From DQG towards DQG+T1+T2, one inequality at a time: 1,4-diazabutadiene (HNCHCHNH), (8e, 8o)

The model geometry is planar C2h, with these bond lengths in Å: C1–N1, C2–N2 1.26; C1–C2 1.48; N1–H1, N2–H4 1.02; C1–H2, C2–H3 1.09. Angles: N1–C1–C2 127°, H2–C1–C2 116°, H1–N1–C1 115°. Dihedrals: N1–C1–C2–N2 180°, H1–N1–C1–C2 0°. H is the Coulomb Hamiltonian of 8 electrons in the 8 natural orbitals of a ¹Ag CASSCF/cc-pVDZ solution, with 11 inner orbitals (6 ag, 5 bu) kept full. This finite model is defined by its integrals in double precision, and its lower bounds say nothing about the continuum.

Orbitals (C2h labels; main atomic weights):
1 (bu): σ(C–H); C 2p 41%, H2/H3 1s 40%
2 (ag): σ(C–H); H2/H3 1s 49%, C 2p 38%
3 (au): π(C–N, C–C); C 2p 58%, N 2p 42%
4 (bg): π(C–N); N 2p 66%, C 2p 33%
5 (au): π*(C–N); N 2p 58%, C 2p 42%
6 (bg): π*(C–N, C–C); C 2p 67%, N 2p 33%
7 (bu): σ*(C–H); H2/H3 1s 57%, C 2s 19%
8 (ag): σ*(C–H); H2/H3 1s 48%, C 2p 32%

The determinant Φ with occupations |22220000⟩ lies at −186.9317 hartree. E is H's lowest singlet eigenvalue, in millihartree (mEh) from there, and −E will be called the correlation energy. Starting from the DQG lower bound, how much does each short violated inequality of type T1 or T2 buy?

Energy bounds are rounded outwards (lower ones down, upper ones up). The gaps and percentages that follow come from the printed numbers.

⟨H⟩ is linear in the one- and two-electron density matrices (the moments), so its minimum under conditions that every state obeys is a lower bound, here certified in interval arithmetic. The minimizing moments are called the optimum. With annihilators a, occupations n = a†a and their total N, ⟨B†B⟩ ≥ 0 for any linear combination B of monomials aa (D), a†a† (Q) or a†a (G). For aaa (T1) or a†aa (T2), the three-electron terms cancel in ⟨B†B + BB†⟩ ≥ 0. The moments are spin-invariant, and obey the sum rules ⟨X(N − 8)⟩ = ⟨XS_z⟩ = 0 for X = 1 or a†a.

Full CI (468 ¹Ag functions) gives a state Ψ with the leading weights |22220000⟩ 0.896, |22111100⟩ 0.035, |22202000⟩ 0.028, |22022000⟩ 0.0089, |11220011⟩ 0.0074, |22020200⟩ 0.0052 and occupations 1.982, 1.981, 1.930, 1.893, 0.116, 0.062, 0.019, 0.018. Ψ proves E ≤ −102.8909 and is numerically exact, so a lower bound's gap to that is its own slack. DQG gives E ≥ −110.02, a gap of 6.9% of the correlation energy, and DQG+T1+T2 gives E ≥ −102.9868 (0.093%, in 1.4 s). Each step below finds a few monomials that expose a violation in the last optimum, imposes the condition on all their combinations (a small block of its matrix), and minimizes again. Progress is given as a share of the way from DQG to DQG+T1+T2. Moments are uncertified, and those of the DQG optimum include the occupations 1.979, 1.978, 1.929, 1.885, 0.121, 0.066, 0.022, 0.021.

Step 1. The optimum violates T2 on orbitals 3 [π(C–N, C–C)], 4 [π(C–N)], 5 [π*(C–N)] and 6 [π*(C–N, C–C)]. Take B₁ = a†₃↓a₆↑a₄↑ and B₂ = a†₃↓a₅↑a₃↑ (braces are anticommutators).
rounded mean of | Ψ | DQG
{B₁†, B₁} = (1−n₃↓)n₄↑n₆↑ + n₃↓(1−n₄↑)(1−n₆↑) = n₃↓ − n₃↓n₄↑ − n₃↓n₆↑ + n₄↑n₆↑ | 0.0340 | 0.0391
{B₂†, B₂} = n₃↑(1−n₃↓)n₅↑ + (1−n₃↑)n₃↓(1−n₅↑) | 0.0155 | 0.0060
{B₁†, B₂} = [(1−n₃↓) + n₃↓]a†₄↑a†₆↑a₅↑a₃↑ = a†₄↑a†₆↑a₅↑a₃↑ | 0.0207 | 0.0195
In the last column the cross term's size exceeds the Cauchy–Schwarz limit √(0.0391×0.0060) = 0.0153. For B = B₁ − 2B₂, ⟨B†B + BB†⟩ = 0.0391 + 4×0.0060 − 4×0.0195 = −0.0149, against 0.0132 in Ψ. Then E ≥ −109.91, up by 0.11, and 1.6% of the way.

Step 2. The optimum violates T2 on orbitals 1 [σ(C–H)], 5 [π*(C–N)] and 6 [π*(C–N, C–C)]. Take B₁ = a†₆↓a₅↑a₁↓ and B₂ = a†₅↓a₆↑a₁↓.
rounded mean of | Ψ | after step 1
{B₁†, B₁} = n₁↓n₅↑(1−n₆↓) + (1−n₁↓)(1−n₅↑)n₆↓ = n₆↓ + n₁↓n₅↑ − n₁↓n₆↓ − n₅↑n₆↓ | 0.0382 | 0.0427
{B₂†, B₂} = n₁↓(1−n₅↓)n₆↑ + (1−n₁↓)n₅↓(1−n₆↑) | 0.0117 | 0.0069
{B₁†, B₂} = −[n₁↓ + (1−n₁↓)]a†₅↑a†₅↓a₆↓a₆↑ = −a†₅↑a†₅↓a₆↓a₆↑ | −0.0188 | −0.0206
In the last column the cross term's size exceeds the Cauchy–Schwarz limit √(0.0427×0.0069) = 0.0172. For B = B₁ + 2B₂, ⟨B†B + BB†⟩ = 0.0427 + 4×0.0069 − 4×0.0206 = −0.0121, against 0.0098 in Ψ. Then E ≥ −109.87, up by 0.04, and 2.1% of the way.

Step 3. The optimum violates T1 on orbitals 4 [π(C–N)], 5 [π*(C–N)] and 6 [π*(C–N, C–C)]. Take B₁ = a₆↑a₅↓a₄↑ and B₂ = a₆↑a₅↑a₄↓.
rounded mean of | Ψ | after step 2
{B₁†, B₁} = n₄↑n₅↓n₆↑ + (1−n₄↑)(1−n₅↓)(1−n₆↑) = 1 − n₄↑ − n₅↓ − n₆↑ + n₄↑n₅↓ + n₄↑n₆↑ + n₅↓n₆↑ | 0.0150 | 0.0087
{B₂†, B₂} = n₄↓n₅↑n₆↑ + (1−n₄↓)(1−n₅↑)(1−n₆↑) | 0.0010 | −0.0006
{B₁†, B₂} = [n₆↑ + (1−n₆↑)]a†₄↑a†₅↓a₅↑a₄↓ = a†₄↑a†₅↓a₅↑a₄↓ | 0.0028 | 0.0047
The last column's −0.0006 for B₂ is already impossible, and the cross term makes it worse. For B = B₁ − 2B₂, ⟨B†B + BB†⟩ = 0.0087 − 4×0.0006 − 4×0.0047 = −0.0125, against 0.0078 in Ψ. Then E ≥ −109.81, up by 0.06, and 3.0% of the way.

Step 4. The optimum violates T2 on orbitals 2 [σ(C–H)], 3 [π(C–N, C–C)], 4 [π(C–N)], 5 [π*(C–N)] and 6 [π*(C–N, C–C)]. Take B₁ = a†₂↓a₆↑a₄↑ and B₂ = a†₂↓a₅↑a₃↑.
rounded mean of | Ψ | after step 3
{B₁†, B₁} = (1−n₂↓)n₄↑n₆↑ + n₂↓(1−n₄↑)(1−n₆↑) = n₂↓ − n₂↓n₄↑ − n₂↓n₆↑ + n₄↑n₆↑ | 0.0358 | 0.0425
{B₂†, B₂} = (1−n₂↓)n₃↑n₅↑ + n₂↓(1−n₃↑)(1−n₅↑) | 0.0133 | 0.0073
{B₁†, B₂} = [(1−n₂↓) + n₂↓]a†₄↑a†₆↑a₅↑a₃↑ = a†₄↑a†₆↑a₅↑a₃↑ | 0.0207 | 0.0205
In the last column the cross term's size exceeds the Cauchy–Schwarz limit √(0.0425×0.0073) = 0.0176. For B = B₁ − 2B₂, ⟨B†B + BB†⟩ = 0.0425 + 4×0.0073 − 4×0.0205 = −0.0103, against 0.0062 in Ψ. Then E ≥ −109.79, up by 0.02, and 3.3% of the way.

Step 5. The optimum violates T2 on orbitals 1, 2 [σ(C–H)] and 7, 8 [σ*(C–H)]. Take B₁ = a†₁↑a₈↑a₇↑ and B₂ = a†₇↓a₇↑a₂↓.
rounded mean of | Ψ | after step 4
{B₁†, B₁} = (1−n₁↑)n₇↑n₈↑ + n₁↑(1−n₇↑)(1−n₈↑) = n₁↑ − n₁↑n₇↑ − n₁↑n₈↑ + n₇↑n₈↑ | 0.9811 | 0.9915
{B₂†, B₂} = n₂↓n₇↑(1−n₇↓) + (1−n₂↓)(1−n₇↑)n₇↓ | 0.0047 | 0.0001
{B₁†, B₂} = [n₇↑ + (1−n₇↑)]a†₇↓a†₈↑a₂↓a₁↑ = a†₇↓a†₈↑a₂↓a₁↑ | 0.0432 | 0.0430
In the last column the cross term's size exceeds the Cauchy–Schwarz limit √(0.9915×0.0001) = 0.0100. For B = B₁ − 15B₂, ⟨B†B + BB†⟩ = 0.9915 + 225×0.0001 − 30×0.0430 = −0.2760, against 0.7426 in Ψ. Then E ≥ −109.76, up by 0.03, and 3.7% of the way.

Step 6. The optimum violates T1 on orbitals 3 [π(C–N, C–C)], 4 [π(C–N)], 5 [π*(C–N)] and 6 [π*(C–N, C–C)]. Take B₁ = a₄↓a₄↑a₃↑, B₂ = a₅↓a₅↑a₃↑ and B₃ = a₆↓a₆↑a₃↑.
rounded mean of | Ψ | after step 5
{B₁†, B₁} = n₃↑n₄↑n₄↓ + (1−n₃↑)(1−n₄↑)(1−n₄↓) = 1 − n₃↑ − n₄↑ − n₄↓ + n₃↑n₄↑ + n₃↑n₄↓ + n₄↑n₄↓ | 0.9139 | 0.9181
{B₂†, B₂} = n₃↑n₅↑n₅↓ + (1−n₃↑)(1−n₅↑)(1−n₅↓) | 0.0340 | 0.0382
{B₃†, B₃} = n₃↑n₆↑n₆↓ + (1−n₃↑)(1−n₆↑)(1−n₆↓) | 0.0148 | 0.0109
{B₁†, B₂} = [n₃↑ + (1−n₃↑)]a†₄↑a†₄↓a₅↓a₅↑ = a†₄↑a†₄↓a₅↓a₅↑ | −0.1632 | −0.1821
{B₁†, B₃} = [n₃↑ + (1−n₃↑)]a†₄↑a†₄↓a₆↓a₆↑ = a†₄↑a†₄↓a₆↓a₆↑ | −0.0712 | −0.0697
{B₂†, B₃} = [n₃↑ + (1−n₃↑)]a†₅↑a†₅↓a₆↓a₆↑ = a†₅↑a†₅↓a₆↓a₆↑ | 0.0188 | 0.0206
For B = B₁ + 6B₂ − 5B₃, the last column gives ⟨B†B + BB†⟩ = 0.9181 + 36×0.0382 + 25×0.0109 − 12×0.1821 + 10×0.0697 − 60×0.0206 = −0.1584, against 0.1335 in Ψ. Then E ≥ −109.65, up by 0.11, and 5.3% of the way.

Step 7. The optimum violates T1 on orbitals 3 [π(C–N, C–C)], 4 [π(C–N)] and 5 [π*(C–N)]. Take B₁ = a₅↑a₄↓a₃↑ and B₂ = a₅↓a₄↑a₃↑.
rounded mean of | Ψ | after step 6
{B₁†, B₁} = n₃↑n₄↓n₅↑ + (1−n₃↑)(1−n₄↓)(1−n₅↑) = 1 − n₃↑ − n₄↓ − n₅↑ + n₃↑n₄↓ + n₃↑n₅↑ + n₄↓n₅↑ | 0.0151 | 0.0096
{B₂†, B₂} = n₃↑n₄↑n₅↓ + (1−n₃↑)(1−n₄↑)(1−n₅↓) | 0.0012 | −0.0004
{B₁†, B₂} = [n₃↑ + (1−n₃↑)]a†₄↓a†₅↑a₅↓a₄↑ = a†₄↓a†₅↑a₅↓a₄↑ | 0.0028 | 0.0044
The last column's −0.0004 for B₂ is already impossible, and the cross term makes it worse. For B = B₁ − 2B₂, ⟨B†B + BB†⟩ = 0.0096 − 4×0.0004 − 4×0.0044 = −0.0096, against 0.0087 in Ψ. Then E ≥ −109.61, up by 0.04, and 5.8% of the way.

Step 8. The optimum violates T1 on orbitals 3 [π(C–N, C–C)], 4 [π(C–N)] and 6 [π*(C–N, C–C)]. Take B₁ = a₆↑a₄↓a₄↑ and B₂ = a₆↑a₃↓a₃↑.
rounded mean of | Ψ | after step 7
{B₁†, B₁} = n₄↑n₄↓n₆↑ + (1−n₄↑)(1−n₄↓)(1−n₆↑) = 1 − n₄↑ − n₄↓ − n₆↑ + n₄↑n₄↓ + n₄↑n₆↑ + n₄↓n₆↑ | 0.0342 | 0.0363
{B₂†, B₂} = n₃↑n₃↓n₆↑ + (1−n₃↑)(1−n₃↓)(1−n₆↑) | 0.0149 | 0.0112
{B₁†, B₂} = [n₆↑ + (1−n₆↑)]a†₄↑a†₄↓a₃↓a₃↑ = a†₄↑a†₄↓a₃↓a₃↑ | 0.0211 | 0.0224
In the last column the cross term's size exceeds the Cauchy–Schwarz limit √(0.0363×0.0112) = 0.0202. For B = B₁ − 2B₂, ⟨B†B + BB†⟩ = 0.0363 + 4×0.0112 − 4×0.0224 = −0.0085, against 0.0094 in Ψ. Then E ≥ −109.57, up by 0.04, and 6.4% of the way.

Some later steps, taken in the same way:
step | type | the block's lowest eigenvalue | E ≥ | of the way | gap over −E
10 | T2 | −0.0015 | −109.49 | 7.5% | 6.4%
15 | T1 | −0.00079 | −109.43 | 8.4% | 6.4%
20 | T2 | −0.0014 | −109.24 | 11% | 6.2%
30 | T2 | −0.0011 | −108.98 | 15% | 5.9%
40 | T1 | −0.00047 | −108.87 | 16% | 5.8%

At step 10, withdrawing the block of step 1, 2, 3, 4, 5, 6, 7 or 8 would cost under 0.01, under 0.01, 0.17, under 0.01, 0.06, 0.25, 0.05 or 0.03 mEh. After step 40, the whole matrices still have an eigenvalue of −0.0040 in T1 and −0.0071 in T2.